Handy–Bessis bounds for a superconducting island with Josephson energy −12 cos φ − cos 2φ + 3 cos 4φ

A superconducting island has H = 4n² + V in units of its charging energy e²/2C, with V = −12 cos φ − cos 2φ + 3 cos 4φ. The phase φ has period 2π, and n = −i d/dφ counts Cooper pairs, with no cut-off. Bound the lowest level, E₀.

Bounds, including derived ones, are rounded outwards (lower ones down, upper ones up). Widths come from the printed numbers.

The lowest state has no node, so cₜ = ∫ψ cos tφ dφ are the moments of a positive measure. For a test function h, (H − E)h = R with
  R = −4h″ + (−12 cos φ − cos 2φ + 3 cos 4φ − E)h.
At E = E₀, ∫Rψ dφ = 0. Taking h = cos tφ gives
  1.5cₜ₊₄ − 0.5cₜ₊₂ − 6cₜ₊₁ + [4t² − E]cₜ − 6cₜ₋₁ − 0.5cₜ₋₂ + 1.5cₜ₋₄ = 0
With c₀ = 1, in terms of E, c₁, c₂ and c₃,
  c₄ = (E + 12c₁ + c₂)/3
  c₅ = (12 − 7c₁ + 2Ec₁ + 12c₂ − 2c₃)/3
  c₆ = (3 + E + 48c₁ − 104c₂ + 6Ec₂ + 36c₃)/9
  c₇ = (12 + 12E + 131c₁ + 2Ec₁ + 60c₂ − 218c₃ + 6Ec₃)/9
  c₈ = (408 − 383E + 6E² − 4812c₁ + 144Ec₁ − 47c₂ + 12Ec₂ + 72c₃)/27

Their Toeplitz matrix must be positive. Where that fails, some h has R > 0, which the integral above forbids at E₀. At E = −11,
  h = 40 + 30 cos φ + cos 2φ
  h″ = −30 cos φ − 4 cos 2φ
  R = 259.5 − 51 cos φ − 191.5 cos 2φ + 24 cos 3φ + 119.5 cos 4φ + 45 cos 5φ + 1.5 cos 6φ
R is positive, with minimum 8.3 at φ ≈ ±0.612. As h > 0 too, the local energy E + R/h exceeds E, and E₀ > −11 (Barta).
At E = −7.79,
  h = 251 + 310 cos φ + 84 cos 2φ + 3 cos 3φ − 10 cos 4φ − 5 cos 5φ − cos 6φ
  h″ = −310 cos φ − 336 cos 2φ − 27 cos 3φ + 160 cos 4φ + 125 cos 5φ + 36 cos 6φ
  R = 38.29 − 20.6 cos φ − 1.14 cos 2φ − 0.13 cos 3φ + 5.6 cos 4φ − 9.45 cos 5φ + 9.21 cos 6φ + 13 cos 7φ − 14.5 cos 8φ − 7.5 cos 9φ − 1.5 cos 10φ
R is positive, with minimum 2.4 at φ ≈ ±0.651. Also h > 0, so E₀ > −7.79.
At E = −5,
  h = −1.7 − 4 cos φ − cos 2φ
  h″ = 4 cos φ + 4 cos 2φ
  R = 16 − 7.6 cos φ + 3.2 cos 2φ + 2 cos 3φ − 4.6 cos 4φ − 6 cos 5φ − 1.5 cos 6φ
R is positive, with minimum 1.5 at φ = 0. Here h changes sign at φ ≈ ±1.77. Kept only where h < 0, so that hR < 0, the test function is a trial state of energy below E, so E₀ < −5.
At E = −7.68,
  h = −243.5 − 310 cos φ − 84 cos 2φ − 3.5 cos 3φ + 10 cos 4φ + 5 cos 5φ + cos 6φ
  h″ = 310 cos φ + 336 cos 2φ + 31.5 cos 3φ − 160 cos 4φ − 125 cos 5φ − 36 cos 6φ
  R = 46.92 − 35.8 cos φ + 5.88 cos 2φ − 21.38 cos 3φ + 18.8 cos 4φ + 9.15 cos 5φ − 9.32 cos 6φ − 13.75 cos 7φ + 14.5 cos 8φ + 7.5 cos 9φ + 1.5 cos 10φ
R is positive, with minimum 1.3 at φ ≈ ±0.333. Here h < 0, so the local energy E + R/h is below E, and E₀ < −7.68.
The table has the best bounds found as more moments are used, each with an exactly checked h. Diagonalization guides the search for E. The interval's width is relative to the first excitation energy, E₁ − E₀ ≈ 8.83.

moments up to | largest parity block | E₀ | width | seconds
harmonic 4 | 3 | [−12.5, 14.2] | 3.0 | 0.04
harmonic 6 | 4 | [−10.0, −5.5] | 0.51 | 0.02
harmonic 8 | 5 | [−8.6, −6.6] | 0.23 | 0.03
harmonic 10 | 6 | [−7.772, −7.698] | 0.0084 | 0.03
harmonic 12 | 7 | [−7.748, −7.722] | 0.0029 | 0.04
harmonic 14 | 8 | [−7.73539, −7.73504] | 4.0×10⁻⁵ | 0.05
harmonic 16 | 9 | [−7.73527, −7.73515] | 1.4×10⁻⁵ | 0.06
harmonic 20 | 11 | [−7.73521364, −7.73521339] | 2.8×10⁻⁸ | 0.09

E₀ is concave in the coefficient of cos φ in V, with slope ⟨cos φ⟩. The same method gives E₀ ≥ −8.5347176 at −13 and E₀ ≥ −6.9430579 at −11. The chords to E₀ ≤ −7.73521339 at −12 put ⟨cos φ⟩ in [0.7921, 0.7996], and diagonalization gives 0.7960.

Let E* be the lowest level for V = −12 cos φ − cos 2φ + 1.5 cos 4φ. With test functions h,
  R = −4h″ + (−12 cos φ − cos 2φ + 1.5 cos 4φ − E)h
  0.75cₜ₊₄ − 0.5cₜ₊₂ − 6cₜ₊₁ + [4t² − E]cₜ − 6cₜ₋₁ − 0.5cₜ₋₂ + 0.75cₜ₋₄ = 0
  c₄ = (2E + 24c₁ + 2c₂)/3
  c₅ = (24 − 14c₁ + 4Ec₁ + 24c₂ − c₃)/3
  c₆ = (6 + 4E + 120c₁ − 197c₂ + 12Ec₂ + 72c₃)/9
At E = −7.756,
  h = 388.1 + 481 cos φ + 139 cos 2φ + 15 cos 3φ − 6.3 cos 4φ − 3.5 cos 5φ − cos 6φ
  h″ = −481 cos φ − 556 cos 2φ − 135 cos 3φ + 100.8 cos 4φ + 87.5 cos 5φ + 36 cos 6φ
  R = 49.8786 − 75.939 cos φ + 44.634 cos 2φ − 17.86 cos 3φ − 7.9128 cos 4φ + 19.904 cos 5φ − 23.356 cos 6φ + 19 cos 7φ − 4.225 cos 8φ − 2.625 cos 9φ − 0.75 cos 10φ
R is positive, with minimum 0.72 at φ ≈ ±1.31. Also h > 0, so E* > −7.756.
At E = −7.73,
  h = −371.4 − 472 cos φ − 134 cos 2φ − 14.8 cos 3φ + 6 cos 4φ + 3.4 cos 5φ + cos 6φ
  h″ = 472 cos φ + 536 cos 2φ + 133.2 cos 3φ − 96 cos 4φ − 85 cos 5φ − 36 cos 6φ
  R = 32.578 − 40.91 cos φ + 9.63 cos 2φ + 1.096 cos 3φ + 8.18 cos 4φ − 22.318 cos 5φ + 27.83 cos 6φ − 18.8 cos 7φ + 4 cos 8φ + 2.55 cos 9φ + 0.75 cos 10φ
R is positive, with minimum 0.67 at φ ≈ ±0.310. Here h < 0, so the local energy E + R/h is below E, and E* < −7.73.
Moments up to harmonic 20 put E* in [−7.74240861, −7.74240859], and E* − E₀ in [−0.00719522, −0.00719495].